Three-index conditions on a few orbitals: quartet BeSi⁻, (7e, 8o)

The bond length is set to 2.17 Å. H is the Coulomb Hamiltonian of 7 electrons in the 8 natural orbitals of a ⁴A₂ CASSCF/def2-TZVP solution, with 6 inner orbitals (4 a₁, 1 b₁, 1 b₂) kept full. This finite model is defined by its integrals in double precision, and its lower bounds say nothing about the continuum.

Orbitals (C2v labels; main atomic weights):
1 (a₁): σ; Si 3s 65%, Be 2s 23%
2 (a₁): mixed σ; Si 3p 50%, Si 3s 28%
3 (a₁): mixed σ; Be 2s 40%, Be 2p 32%
4 (b₁), 5 (b₂): π; Si 3p 84%, Be 2p 14%
6 (b₁), 7 (b₂): π*; Be 2p 63%, Si 3p 13%, non-valence 24%
8 (a₁): σ*; Be 2p 38%, Si 3p 16%, non-valence 33%

The determinant Φ with occupations |22111000⟩ and unpaired spins up lies at −303.4848 hartree. E is H's lowest quartet eigenvalue, in millihartree (mEh) from there, and −E will be called the correlation energy. On which orbitals must T1 and T2′ be imposed to mend the DQG lower bound?

Energy bounds are rounded outwards (lower ones down, upper ones up). The gaps and percentages that follow come from the printed numbers.

⟨H⟩ is linear in the one- and two-electron density matrices (the moments), so its minimum under conditions that every state obeys is a lower bound, here certified in interval arithmetic. The minimizing moments are called the optimum. With annihilators a, occupations n = a†a and their total N, ⟨B†B⟩ ≥ 0 for any linear combination B of monomials aa (D), a†a† (Q) or a†a (G). For aaa (T1) or a†aa (T2), the three-electron terms cancel in ⟨B†B + BB†⟩ ≥ 0. T2′ is ⟨B†B + CC†⟩ ≥ 0, where C is of type a†aa and B adds single annihilators to it. With S_z = S = 3/2, the sum rules are ⟨X(N↑ − 5)⟩ = ⟨X(N↓ − 2)⟩ = ⟨XS₊⟩ = 0 for X = 1 or a†a.

Full CI (352 ⁴A₂ functions) gives a state Ψ with the leading weights |22111000⟩ 0.932, |20111200⟩ 0.0062, |20111020⟩ 0.0062, |11121100⟩ 0.0059, |11112010⟩ 0.0059, |21201100⟩ 0.0047 and occupations 1.976, 1.926, 1.006, 0.993, 0.993, 0.037, 0.037, 0.031. Ψ proves E ≤ −48.0270 and is numerically exact, so a lower bound's gap to that is its own slack. DQG gives E ≥ −55.55 in 0.5 s, a gap of 7.523 mEh, or 16% of the correlation energy.

Restricted to k orbitals, T1 and T2′ are matrices with one row for each operator, or C(2k,3) + 2k C(2k,2) + 2k rows. The DQG optimum, with (uncertified) occupations 1.963, 1.896, 1.006, 0.998, 0.998, 0.049, 0.049, 0.041, violates them by over 10⁻⁵ on 1 of the 28 pairs, 13 of the 56 triples and 53 of the 70 quadruples of orbitals. An eigenvalue is the least value of a condition's mean square over B with coefficients of norm 1. Each line below adds the conditions on one of the most violated sets to DQG, or on all sets of a size at once, as separate matrices.
orbitals | rows | lowest eigenvalue | E ≥ | DQG gap closed
{2,3} | 32 | −0.00017 | −55.55 | 0%
{1,2,8} | 116 | −0.0065 | −55.42 | 1.7%
{1,2,3} | 116 | −0.0041 | −55.41 | 1.9%
{1,2,6} | 116 | −0.0034 | −55.53 | 0.3%
{1,2,3,8} | 288 | −0.0089 | −54.72 | 11%
{1,2,4,6} | 288 | −0.0082 | −55.39 | 2.1%
{1,2,5,7} | 288 | −0.0082 | −55.39 | 2.1%
{1,2,4,8} | 288 | −0.0072 | −55.37 | 2.4%
all pairs | 896 | – | −55.55 | 0%
all triples | 6496 | – | −55.23 | 4.3%

Now grow the best of those quadruples, 1 [σ], 2, 3 [mixed σ] and 8 [σ*], by adding each time the orbital that exposes the lowest eigenvalue. The DQG optimum violates T1 on the set. Take B₁ = a₃↑a₂↓a₁↑, B₂ = a₈↓a₈↑a₃↑, B₃ = a₈↑a₃↓a₁↑ and B₄ = a₈↑a₃↓a₃↑ (braces are anticommutators).
rounded mean of | Ψ | DQG
{B₁†, B₁} = n₁↑n₂↓n₃↑ + (1−n₁↑)(1−n₂↓)(1−n₃↑) = 1 − n₁↑ − n₂↓ − n₃↑ + n₁↑n₂↓ + n₁↑n₃↑ + n₂↓n₃↑ | 0.95166 | 0.92198
{B₂†, B₂} = n₃↑n₈↑n₈↓ + (1−n₃↑)(1−n₈↑)(1−n₈↓) | 0.00765 | 0.01214
{B₃†, B₃} = n₁↑n₃↓n₈↑ + (1−n₁↑)(1−n₃↓)(1−n₈↑) | 0.00654 | 0.00915
{B₄†, B₄} = n₃↑n₃↓n₈↑ + (1−n₃↑)(1−n₃↓)(1−n₈↑) | 0.00384 | 0.00253
{B₁†, B₂} = [n₃↑ + (1−n₃↑)]a†₁↑a†₂↓a₈↓a₈↑ = a†₁↑a†₂↓a₈↓a₈↑ | −0.00812 | −0.00552
{B₁†, B₃} = [n₁↑ + (1−n₁↑)]a†₂↓a†₃↑a₈↑a₃↓ = a†₂↓a†₃↑a₈↑a₃↓ | 0.04084 | 0.06718
{B₁†, B₄} = [n₃↑ + (1−n₃↑)]a†₁↑a†₂↓a₈↑a₃↓ = a†₁↑a†₂↓a₈↑a₃↓ | 0.00290 | −0.00133
{B₂†, B₃} = −[n₈↑ + (1−n₈↑)]a†₃↑a†₈↓a₃↓a₁↑ = −a†₃↑a†₈↓a₃↓a₁↑ | −0.00038 | 0.00145
{B₂†, B₄} = −[n₃↑n₈↑ − (1−n₃↑)(1−n₈↑)]a†₈↓a₃↓ = (1 − n₃↑ − n₈↑)a†₈↓a₃↓ | −0.00147 | −0.00288
{B₃†, B₄} = [n₃↓n₈↑ − (1−n₃↓)(1−n₈↑)]a†₁↑a₃↑ = −(1 − n₃↓ − n₈↑)a†₁↑a₃↑ | 0.00277 | 0.00247
For B = B₁ + 5B₂ − 11B₃ + 15B₄, the last column gives ⟨B†B + BB†⟩ = 0.92198 + 25×0.01214 + 121×0.00915 + 225×0.00253 − 10×0.00552 − 22×0.06718 − 30×0.00133 − 110×0.00145 − 150×0.00288 − 330×0.00247 = −0.07778, against 0.81277 in Ψ.
The DQG optimum violates T2′ on the set. Take B₁ = a†₁↓a₃↓a₂↑ and B₂ = a†₁↓a₃↓a₃↑.
rounded mean of | Ψ | DQG
{B₁†, B₁} = (1−n₁↓)n₂↑n₃↓ + n₁↓(1−n₂↑)(1−n₃↓) = n₁↓ − n₁↓n₂↑ − n₁↓n₃↓ + n₂↑n₃↓ | 0.0222 | 0.0107
{B₂†, B₂} = (1−n₁↓)n₃↑n₃↓ + n₁↓(1−n₃↑)(1−n₃↓) | 0.0058 | 0.0012
{B₁†, B₂} = [(1−n₁↓)n₃↓ − n₁↓(1−n₃↓)]a†₂↑a₃↑ = −(n₁↓ − n₃↓)a†₂↑a₃↑ | −0.0072 | −0.0068
In the last column the cross term's size exceeds the Cauchy–Schwarz limit √(0.0107×0.0012) = 0.0036. For B = B₁ + 2B₂, ⟨B†B + BB†⟩ = 0.0107 + 4×0.0012 − 4×0.0068 = −0.0117, against 0.0166 in Ψ. With 288 rows on {1,2,3,8} (0.7 s), E ≥ −54.72: 11% of the DQG gap is closed.

Adding orbital 4, 5, 6 or 7 would expose an eigenvalue of −0.0036, −0.0036, −0.0037 or −0.0037, so 6 [π*] is next. The previous optimum violates T2′ on the enlarged set. Take B₁ = a†₂↑a₈↓a₆↑, B₂ = a†₆↓a₂↓a₁↓, B₃ = a†₂↑a₆↑a₂↓ and B₄ = a†₂↑a₆↑a₁↓, with {B₁†, B₂} = 0.
rounded mean of | Ψ | optimum
{B₁†, B₁} = (1−n₂↑)n₆↑n₈↓ + n₂↑(1−n₆↑)(1−n₈↓) = n₂↑ − n₂↑n₆↑ − n₂↑n₈↓ + n₆↑n₈↓ | 0.9483 | 0.9475
{B₂†, B₂} = n₁↓n₂↓(1−n₆↓) + (1−n₁↓)(1−n₂↓)n₆↓ | 0.9440 | 0.9246
{B₃†, B₃} = (1−n₂↑)n₂↓n₆↑ + n₂↑(1−n₂↓)(1−n₆↑) | 0.0205 | 0.0361
{B₄†, B₄} = n₁↓(1−n₂↑)n₆↑ + (1−n₁↓)n₂↑(1−n₆↑) | 0.0161 | 0.0094
{B₁†, B₃} = −[(1−n₂↑)n₆↑ − n₂↑(1−n₆↑)]a†₈↓a₂↓ = (n₂↑ − n₆↑)a†₈↓a₂↓ | −0.0023 | −0.0084
{B₁†, B₄} = −[(1−n₂↑)n₆↑ − n₂↑(1−n₆↑)]a†₈↓a₁↓ = (n₂↑ − n₆↑)a†₈↓a₁↓ | 0.0270 | 0.0345
{B₂†, B₃} = [n₂↓ + (1−n₂↓)]a†₁↓a†₂↑a₆↓a₆↑ = a†₁↓a†₂↑a₆↓a₆↑ | 0.0018 | 0.0050
{B₂†, B₄} = [n₁↓ + (1−n₁↓)]a†₂↑a†₂↓a₆↓a₆↑ = a†₂↑a†₂↓a₆↓a₆↑ | −0.0766 | −0.0860
{B₃†, B₄} = [(1−n₂↑)n₆↑ − n₂↑(1−n₆↑)]a†₂↓a₁↓ = −(n₂↑ − n₆↑)a†₂↓a₁↓ | 0.0018 | 0.0077
For B = B₁ − 2B₂ + 4B₃ − 18B₄, the last column gives ⟨B†B + BB†⟩ = 0.9475 + 4×0.9246 + 16×0.0361 + 324×0.0094 − 8×0.0084 − 36×0.0345 − 16×0.0050 − 72×0.0860 − 144×0.0077 = −0.4209, against 3.4751 in Ψ. With 580 rows on {1,2,3,6,8} (1 s), E ≥ −54.53: 14% of the DQG gap is closed.

Adding orbital 4, 5 or 7 would expose an eigenvalue of −0.0095, −0.0045 or −0.0068, so 4 [π] is next. The previous optimum violates T1 on the enlarged set. Take B₁ = a₄↑a₂↑a₁↓ and B₂ = a₆↑a₄↓a₄↑.
rounded mean of | Ψ | optimum
{B₁†, B₁} = n₁↓n₂↑n₄↑ + (1−n₁↓)(1−n₂↑)(1−n₄↑) = 1 − n₁↓ − n₂↑ − n₄↑ + n₁↓n₂↑ + n₁↓n₄↑ + n₂↑n₄↑ | 0.9480 | 0.9544
{B₂†, B₂} = n₄↑n₄↓n₆↑ + (1−n₄↑)(1−n₄↓)(1−n₆↑) | 0.0073 | 0.0040
{B₁†, B₂} = [n₄↑ + (1−n₄↑)]a†₁↓a†₂↑a₆↑a₄↓ = a†₁↓a†₂↑a₆↑a₄↓ | −0.0619 | −0.0785
In the last column the cross term's size exceeds the Cauchy–Schwarz limit √(0.9544×0.0040) = 0.0618. For B = B₁ + 9B₂, ⟨B†B + BB†⟩ = 0.9544 + 81×0.0040 − 18×0.0785 = −0.1346, against 0.4251 in Ψ.
The previous optimum violates T2′ on the enlarged set. Take B₁ = a†₄↓a₄↑a₂↑, B₂ = a†₂↓a₈↑a₂↑ and B₃ = a†₁↓a₆↑a₄↑, with {B₂†, B₃} = 0.
rounded mean of | Ψ | optimum
{B₁†, B₁} = n₂↑n₄↑(1−n₄↓) + (1−n₂↑)(1−n₄↑)n₄↓ = n₄↓ + n₂↑n₄↑ − n₂↑n₄↓ − n₄↑n₄↓ | 0.9517 | 0.9522
{B₂†, B₂} = n₂↑(1−n₂↓)n₈↑ + (1−n₂↑)n₂↓(1−n₈↑) | 0.0118 | 0.0079
{B₃†, B₃} = (1−n₁↓)n₄↑n₆↑ + n₁↓(1−n₄↑)(1−n₆↑) | 0.0057 | 0.0065
{B₁†, B₂} = −[n₂↑ + (1−n₂↑)]a†₂↓a†₄↑a₈↑a₄↓ = −a†₂↓a†₄↑a₈↑a₄↓ | 0.0231 | 0.0393
{B₁†, B₃} = [n₄↑ + (1−n₄↑)]a†₁↓a†₂↑a₆↑a₄↓ = a†₁↓a†₂↑a₆↑a₄↓ | −0.0619 | −0.0785
For B = B₁ − 4B₂ + 9B₃, the last column gives ⟨B†B + BB†⟩ = 0.9522 + 16×0.0079 + 81×0.0065 − 8×0.0393 − 18×0.0785 = −0.1223, against 0.3032 in Ψ. With 1,024 rows on {1,2,3,4,6,8} (2.0 s), E ≥ −52.93: 35% of the DQG gap is closed.

Adding orbital 5 or 7 would expose an eigenvalue of −0.0055 or −0.0069, so 7 [π*] is next. The previous optimum violates T1 on the enlarged set. Take B₁ = a₈↓a₇↑a₆↑, B₂ = a₇↑a₆↑a₂↓, B₃ = a₇↑a₄↑a₃↓ and B₄ = a₇↑a₆↑a₁↓.
rounded mean of | Ψ | optimum
{B₁†, B₁} = n₆↑n₇↑n₈↓ + (1−n₆↑)(1−n₇↑)(1−n₈↓) = 1 − n₆↑ − n₇↑ − n₈↓ + n₆↑n₇↑ + n₆↑n₈↓ + n₇↑n₈↓ | 0.94031 | 0.93408
{B₂†, B₂} = n₂↓n₆↑n₇↑ + (1−n₂↓)(1−n₆↑)(1−n₇↑) | 0.01377 | 0.02388
{B₃†, B₃} = n₃↓n₄↑n₇↑ + (1−n₃↓)(1−n₄↑)(1−n₇↑) | 0.01189 | 0.01587
{B₄†, B₄} = n₁↓n₆↑n₇↑ + (1−n₁↓)(1−n₆↑)(1−n₇↑) | 0.01009 | 0.00345
{B₁†, B₂} = [n₆↑n₇↑ − (1−n₆↑)(1−n₇↑)]a†₈↓a₂↓ = −(1 − n₆↑ − n₇↑)a†₈↓a₂↓ | 0.00305 | 0.00755
{B₁†, B₃} = −[n₇↑ + (1−n₇↑)]a†₆↑a†₈↓a₄↑a₃↓ = −a†₆↑a†₈↓a₄↑a₃↓ | 0.00062 | 0.00063
{B₁†, B₄} = [n₆↑n₇↑ − (1−n₆↑)(1−n₇↑)]a†₈↓a₁↓ = −(1 − n₆↑ − n₇↑)a†₈↓a₁↓ | −0.02729 | −0.03492
{B₂†, B₃} = [n₇↑ + (1−n₇↑)]a†₂↓a†₆↑a₄↑a₃↓ = a†₂↓a†₆↑a₄↑a₃↓ | 0.00694 | 0.00738
{B₂†, B₄} = [n₆↑n₇↑ − (1−n₆↑)(1−n₇↑)]a†₂↓a₁↓ = −(1 − n₆↑ − n₇↑)a†₂↓a₁↓ | −0.00089 | 0.00551
{B₃†, B₄} = [n₇↑ + (1−n₇↑)]a†₃↓a†₄↑a₆↑a₁↓ = a†₃↓a†₄↑a₆↑a₁↓ | −0.00150 | −0.00222
For B = B₁ − 6B₂ + 5B₃ + 19B₄, the last column gives ⟨B†B + BB†⟩ = 0.93408 + 36×0.02388 + 25×0.01587 + 361×0.00345 − 12×0.00755 + 10×0.00063 − 38×0.03492 − 60×0.00738 − 228×0.00551 − 190×0.00222 = −0.09618, against 3.80987 in Ψ.
The previous optimum violates T2′ on the enlarged set. Take B₁ = a†₇↓a₂↓a₁↓, B₂ = a†₂↑a₇↑a₂↓ and B₃ = a†₂↑a₇↑a₁↓.
rounded mean of | Ψ | optimum
{B₁†, B₁} = n₁↓n₂↓(1−n₇↓) + (1−n₁↓)(1−n₂↓)n₇↓ = n₇↓ + n₁↓n₂↓ − n₁↓n₇↓ − n₂↓n₇↓ | 0.9440 | 0.9277
{B₂†, B₂} = (1−n₂↑)n₂↓n₇↑ + n₂↑(1−n₂↓)(1−n₇↑) | 0.0205 | 0.0350
{B₃†, B₃} = n₁↓(1−n₂↑)n₇↑ + (1−n₁↓)n₂↑(1−n₇↑) | 0.0161 | 0.0094
{B₁†, B₂} = [n₂↓ + (1−n₂↓)]a†₁↓a†₂↑a₇↓a₇↑ = a†₁↓a†₂↑a₇↓a₇↑ | 0.0018 | 0.0062
{B₁†, B₃} = [n₁↓ + (1−n₁↓)]a†₂↑a†₂↓a₇↓a₇↑ = a†₂↑a†₂↓a₇↓a₇↑ | −0.0766 | −0.0900
{B₂†, B₃} = [(1−n₂↑)n₇↑ − n₂↑(1−n₇↑)]a†₂↓a₁↓ = −(n₂↑ − n₇↑)a†₂↓a₁↓ | 0.0018 | 0.0077
For B = B₁ − 2B₂ + 9B₃, the last column gives ⟨B†B + BB†⟩ = 0.9277 + 4×0.0350 + 81×0.0094 − 4×0.0062 − 18×0.0900 − 36×0.0077 = −0.0929, against 0.8793 in Ψ. With 1,652 rows on {1,2,3,4,6,7,8} (3.1 s), E ≥ −51.79: 50% of the DQG gap is closed.

Orbital 5 [π] comes last. With 2,496 rows on {1,2,3,4,5,6,7,8} (6.8 s), E ≥ −48.2068: 98% of the DQG gap is closed, and 0.1798 mEh (0.37% of the correlation energy) is left.

So 7 of the 8 orbitals, with 66% of the rows, bring 51% of what all 8 gain.